Closed-form bounds for a C₁₆H₁₂ hydrocarbon with three hexagons in the Hubbard model

The molecule is C₁₆H₁₂, with the SMILES C=C1C=CC=C2C=C3C(=C)C=CC=C3C=C12. Its 16 carbons, numbered in that order, have one π orbital each, and the 18 bonds are 1–2–…–10, 11–12–13–14–15–16, 2–16, 6–16, 8–14 and 9–11. The Hamiltonian is H = −t Σ hᵢⱼ + U Σ nᵢ↑nᵢ↓, where hᵢⱼ = Σσ (c†ᵢσ cⱼσ + h.c.) hops along a bond. Here t = 1 and U = 3, so energies are in units of t.

We bracket E₀, the lowest energy of this finite lattice model with 16 π electrons, from the bond graph and its spectrum. Working figures are rounded, while bounds come from interval arithmetic.

Bounds are rounded outwards (lower ones down, upper ones up), and working figures to the nearest. Gaps and percentages come from the printed bounds, and a percentage after “at least” is rounded down.

The graph is bipartite, with the eight atoms 1, 3, 5, 7, 9, 12, 14 and 16 on one sublattice and eight on the other, so by Lieb's theorem the ground state has spin 0. Its adjacency matrix A has no zero eigenvalues, and the eigenvalues are ±x, where y = x² solves y⁸ − 18y⁷ + 127y⁶ − 454y⁵ + 887y⁴ − 942y³ + 498y² − 100y + 1 = 0. So x = 2.460, 2.103, 1.518, 1.493, 1.237, 1, 0.671 and 0.103. Dropping the repulsion gives E₀ ≥ −2Σx ≥ −21.171.

At half filling the repulsion equals 1.5Σ(nᵢ − 1)². Give each atom all of its repulsion and half of each hop. Its d neighbours act as one orbital with hopping √d/2, so that star's lowest energy is 0.75 − √(0.5625 + d). With two of degree 1, eight of degree 2 and six of degree 3, E₀ ≥ −2×0.5000 − 8×0.8508 − 6×1.1375 = −14.6314.

Langer and Mattis's bound splits H − 12 by spin, into two copies of Tσ + 0.75Σsᵢ(nᵢσ − ½), where Tσ is one spin's hopping and sᵢ = 2nᵢ,−σ − 1 = ±1 is conserved. With s the diagonal matrix of those signs, each is at least −½tr√(A² + 0.5625 − 0.75(As + sA)). Changing sign on one sublattice reverses only the last term, so by concavity it can be dropped:
E₀ ≥ 12 − tr√(A² + 0.5625) ≈ 12 − 2(2.572 + 2.233 + 1.693 + 1.671 + 1.447 + 1.250 + 1.006 + 0.757) = −13.258, and the certified bound is E₀ ≥ −13.259.

Counting closed walks avoids the eigenvalues. From tr A² = 36, Jensen's inequality gives E₀ ≥ 12 − 16√(9/4 + 0.5625) ≥ −14.833. The graph has 18 bonds, 26 two-bond paths, 36 three-bond paths, six three-armed stars and three 6-cycles, so tr A⁴ = 2×18 + 4×26 = 140 and tr A⁶ = 2×18 + 12×26 + 6×36 + 12×6 + 12×3 = 672. The Gauss rule with these moments of y = x² has nodes at the roots of 59y² − 357y + 287, 0.9545 and 5.0964, with weights 10.9955 and 5.0045. It can only overestimate √(y + 0.5625), whose fourth derivative is negative, so E₀ ≥ −13.448, which recovers 88% of the 1.574 that Jensen lost.

For upper bounds, let the two spins fill the negative levels of −A with opposite staggered potentials ±Δ. At Δ = 0.9, with ω = √(x² + Δ²), each eigenvalue ±x contributes −x²/ω to the hopping energy and Δ/ω to the total staggered moment.

x | eigenvalues | ω | x²/ω | Δ/ω
2.460 | 2 | 2.619 | 2.311 | 0.344
2.103 | 2 | 2.287 | 1.934 | 0.394
1.518 | 2 | 1.765 | 1.306 | 0.510
1.493 | 2 | 1.743 | 1.279 | 0.516
1.237 | 2 | 1.530 | 1.000 | 0.588
1.000 | 2 | 1.345 | 0.743 | 0.669
0.671 | 2 | 1.123 | 0.401 | 0.801
0.103 | 2 | 0.906 | 0.012 | 0.993

The hopping energy is −17.972, and the moment per atom is m = 0.6019. Each atom's double occupancy is (1 − mᵢ²)/4, and uneven moments only lower the total, so this spin-density wave's repulsion is at most 12(1 − m²) ≈ 7.653, and E₀ ≤ −10.318. A self-consistent unrestricted determinant reaches −10.422, with |n↑ − n↓| = 0.81 (1, 10), 0.62 (7, 15), 0.61 (3, 5, 11, 13), 0.57 (4, 12), 0.49 (2, 8, 9, 16) and 0.47 (6, 14) on the atoms in brackets.

The free determinant Φ can also be mixed with Σ(nᵢ↑ − ½)(nᵢ↓ − ½)Φ. Φ's bond orders pᵢⱼ = (sign A)ᵢⱼ are 0.732 (1–2), 0.505 (2–3), 0.411 (2–16), 0.712 (3–4), 0.623 (4–5), 0.601 (5–6), 0.542 (6–7), 0.479 (6–16) and 0.688 (7–8) up to symmetry. Before rounding, they have Σp⁴ = 2.677 over all pairs and Σp³ = 4.009 over bonds. By Wick's theorem the new state has norm² v = (16 + 2×2.677)/16 = 1.335, and lies (21.170 + 2×4.009)/(4v) = 5.466 above Φ. This two-state mixture has about −9.170 + 2.733 − √(2.733² + 9v), and gives E₀ ≤ −10.851.

A product of singlets puts the six-electron ground state on the hexagons {2, 3, 4, 5, 6, 16} and {8, 9, 11, 12, 13, 14} (at most −4.4333 each), and leaves one electron on each of atoms 1, 7, 10 and 15. The other six bonds average to zero, so E₀ ≤ −8.866.

With the two-state mixture, −13.259 ≤ E₀ ≤ −10.851, a gap of 22% of that state's binding energy from separate atoms. A matrix-product state of bond dimension 200 reaches −11.902, so at least 43% of that gap is on the upper side. Redoing the closed-form constructions at other U, with Δ retuned (to 0, the free determinant, for U ≤ 1), gives:

U | E₀ ≥ | ≤ spin-density wave | ≤ two-state mixture | ≤ product of singlets | gap to the best of these
0.5 | −19.375 | −19.170 | −19.231 | −14.550 | 0.75%
1 | −17.846 | −17.170 | −17.404 | −13.202 | 2.5%
2 | −15.290 | −13.366 | −14.016 | −10.818 | 9.1%
4 | −11.628 | −8.218 | −7.806 | −7.337 | 41%
8 | −7.559 | −4.389 | 3.925 | −4.096 | 72%
16 | −4.261 | −2.235 | 26.878 | −2.120 | 91%